Moment hierarchy for the spin-1/2 Heisenberg model on the tetragonal lattice, J = (1, 0.8)

Spins 1/2 sit on the infinite tetragonal lattice (square layers in a simple stack). Its 3D cell has one site (A), and A(1,0,0) is A shifted by (1,0,0) cells. Each cell's three bonds form two symmetry classes:
class 1, J₁ = 1: A–A(1,0,0), A–A(0,1,0) (in a layer, making sheets)
class 2, J₂ = 0.8: A–A(0,0,1) (between layers, making chains)
H = Σ J Sᵢ·Sⱼ counts each bond once, with ħ = 1. Bound the ground-state energy per site, e.

Bounds and proved ranges are rounded outwards (lower ends down, upper ends up), and a tiny safety margin can shift even round values. Gaps and percentages come from the printed numbers.

Let c₁, c₂ be the means of ⟨S·S⟩ over each class. Then e = 2c₁ + 0.8 c₂. Squares give a first bound. Their four-spin terms cancel by S×S = iS, and an unbonded pair is given its extreme S·S.
Let S be A's spin, and L₁ the sum over A(1,0,0), A(−1,0,0), A(0,1,0), A(0,−1,0) and L₂ the sum over A(0,0,1), A(0,0,−1). For U = −3.71 S − 0.5 L₁ − 0.39 L₂ + iS×(L₁ + 0.77 L₂) and V = 1.86 + S·(L₁ + 0.77 L₂),
  0 ≤ U†·U + V² = 13.782675 + 12.85 S·L₁ + 10.2781 S·L₂ + L₁² + 1.545 L₁·L₂ + 0.596775 L₂².
On average S·L₁ = 4c₁, S·L₂ = 2c₂, L₁² ≤ 6, L₁·L₂ ≤ 2 and L₂² ≤ 2, so 51.4 c₁ + 20.5562 c₂ ≥ −24.066225.
Multiplying by 0.03891 gives e ≥ −0.93642 + R, with the remainder R = 0.00003 c₁ + 0.00016 c₂ (rounded away from zero). Since c₁ ≥ −3/4 and c₂ ≥ −3/4, R ≥ −0.00015. So e ≥ −0.9366.

Any state bounds e from above. These repeat a unit along the given cell vectors, perhaps with commuting or disjoint gates on top, so that interval arithmetic can evaluate them on the infinite lattice.
optimized unit | repeated by | e ≤
two unentangled spins | (1,1,0) (1,0,1) (0,1,1) | −0.7 + 10⁻⁶
two spins with 6 commuting gates exp(−iθSᶻSᶻ), one a bond, in local axes | (1,1,0) (1,0,1) (0,1,1) | −0.8275
one 16-site cluster | (2,2,0) (2,−1,1) (1,−1,−2) | −0.7801
one 16-site cluster joined by four 4-site gates | (2,−1,−1) (1,2,1) (0,2,−2) | −0.8168

The matrix ⟨P†Q⟩ over any list of operators is positive semidefinite in every state. A ground state averaged over symmetries keeps its energy, so entries can be equated under translations and 16 point operations, and many vanish or coincide by spin symmetries and time reversal. Optimizing over the remaining entries, or moments, is a semidefinite program, whose dual certificate is verified in interval arithmetic. The list is centred on A, with 1 included, and reach is the sum of an operator's sites' distances from the centre, in bonds. For example, with A, A(1,0,0), A(0,0,1) as sites 0 to 2, the matrix's real part, summed over components, includes
P \ Q | S₀ | S₁ | S₂ | iS₀×S₁ | iS₀×S₂
S₀ | 3/4 | c₁ | c₂ | −c₁ | −c₂
S₁ | c₁ | 3/4 | ⟨S₁·S₂⟩ | c₁ | 0
S₂ | c₂ | ⟨S₁·S₂⟩ | 3/4 | 0 | c₂
iS₀×S₁ | −c₁ | c₁ | 0 | 3/8 − (1/2)c₁ | (1/2)⟨S₁·S₂⟩
iS₀×S₂ | −c₂ | 0 | c₂ | (1/2)⟨S₁·S₂⟩ | 3/8 − (1/2)c₂

rung | operators added (how many) | moments | e ≥ | relative gap to −0.8275 | uncertified c₁, c₂ | seconds
1 | Sᵢ to reach 1 (7) | 6 | −2.1001 | 154% | −0.75, −0.75 | <0.1
2 | Sᵢ to reach 3 (63) | 49 | −2.1001 | 154% | −0.75, −0.75 | <0.1
3 | Sᵢ·Sⱼ on bonds to reach 5 (114) | 181 | −1.3348 | 61% | −0.48, −0.48 | 0.2
4 | Sᵢ×Sⱼ on bonds to reach 5 (114) | 441 | −0.8920 | 7.8% | −0.33, −0.30 | 0.9
5 | rank-2 SᵢSⱼ on bonds to reach 5 (114) | 441 | −0.8920 | 7.8% | −0.33, −0.30 | 1
6 | products of spins two steps apart to reach 2 (99) | 956 | −0.8709 | 5.2% | −0.32, −0.29 | 3
7 | three-spin products to reach 2 (60) | 1014 | −0.8702 | 5.2% | −0.32, −0.29 | 3
8 | Sᵢ to reach 4 (129); Sᵢ·Sⱼ on bonds to reach 7 (264); rank-2 SᵢSⱼ on bonds to reach 7 (264); three-spin products to reach 4 (228) | 3020 | −0.8639 | 4.4% | −0.32, −0.29 | 31
Rank 2 is the symmetric traceless part of the tensor product, and pairs two steps apart get all three products. Three-spin products live on connected triples, as Sᵢ(Sⱼ·Sₖ) and Sᵢ·(Sⱼ×Sₖ). The levels of a three-arm star require c₁ + 2c₂ ≥ −1.25, but rungs 1, 2 and 3 have −2.25, −2.25 and −1.44. Rung 4 has −0.93.

Starting from rung 7's −0.8702, each group of operators is either dropped or extended by one shell, and the extensions' gains were used to choose rung 8:
operators | e ≥ if dropped | next reach (how many) | moments | e ≥ if extended
Sᵢ | −0.8930 | 4 (129) | 1310 | −0.8672
Sᵢ·Sⱼ on bonds | −0.8702 | 7 (264) | 1356 | −0.8702
Sᵢ×Sⱼ on bonds | −0.8860 | 7 (264) | 1684 | −0.8651
rank-2 SᵢSⱼ on bonds | −0.8702 | 7 (264) | 2026 | −0.8702
products of spins two steps apart | −0.8779 | 4 (513) | 2460 | −0.8682
three-spin products | −0.8709 | 3 (180) | 1180 | −0.8665
Dropping Sᵢ costs most, 0.0228 or 53% of that rung's gap. Of the extensions that were run, that of Sᵢ×Sⱼ on bonds gains most, 0.0051 or 12% of that rung's gap. Adding Sᵢ·Sⱼ on bonds gained 0.7653 at first, but none of that is lost by dropping them now.

Rung 8 raises the −0.9366 worked out above to −0.8639, with a separate certificate that isn't printed. So −0.8639 ≤ e ≤ −0.8275, which is 0.1275 to 0.1639 below the unentangled state's −0.7. Quantum Monte Carlo on 1000 sites at temperature 1/40 gives an uncertified −0.8445 ± 0.0002, 53% of the way from the lower bound to the upper. Minimizing and maximizing a mean under rung 7 and e ≤ −0.8275 bounds it too.
symmetry-averaged mean | rung 8, uncertified | best trial state | proved range
c₁ | −0.317 | −0.303 | −0.346 to −0.263
c₂ | −0.286 | −0.278 | −0.376 to −0.171
S·S on A–A(1,1,0) (2 steps) | 0.218 | not run | 0.145 to 0.247
S·S on A–A(1,0,1) (2 steps) | 0.212 | not run | 0.133 to 0.245
S·S on A–A(1,1,1) (3 steps) | −0.209 | not run | −0.278 to −0.100
S·S on A–A(2,1,0) (3 steps) | −0.205 | not run | −0.283 to −0.067
S·S on A–A(2,1,1) (4 steps) | 0.201 | not run | not run

At other values of J₂, rung 7 and a state with commuting gates, its repeating unit and angles chosen afresh for each row, give these bounds, beside the rung's uncertified means:
J₂ | e ≥ | e ≤ | relative gap | c₁ | c₂ | S·S on A–A(1,1,0)
0.2 | −0.7248 | −0.6793 | 6.7% | −0.34 | −0.18 | 0.22
0.4 | −0.7658 | −0.7242 | 5.7% | −0.34 | −0.23 | 0.22
0.6 | −0.8151 | −0.7738 | 5.3% | −0.33 | −0.26 | 0.22
1 | −0.9301 | −0.8848 | 5.1% | −0.31 | −0.31 | 0.22
1.2 | −0.9940 | −0.9453 | 5.2% | −0.30 | −0.33 | 0.21
1.6 | −1.1312 | −1.0741 | 5.3% | −0.28 | −0.36 | 0.20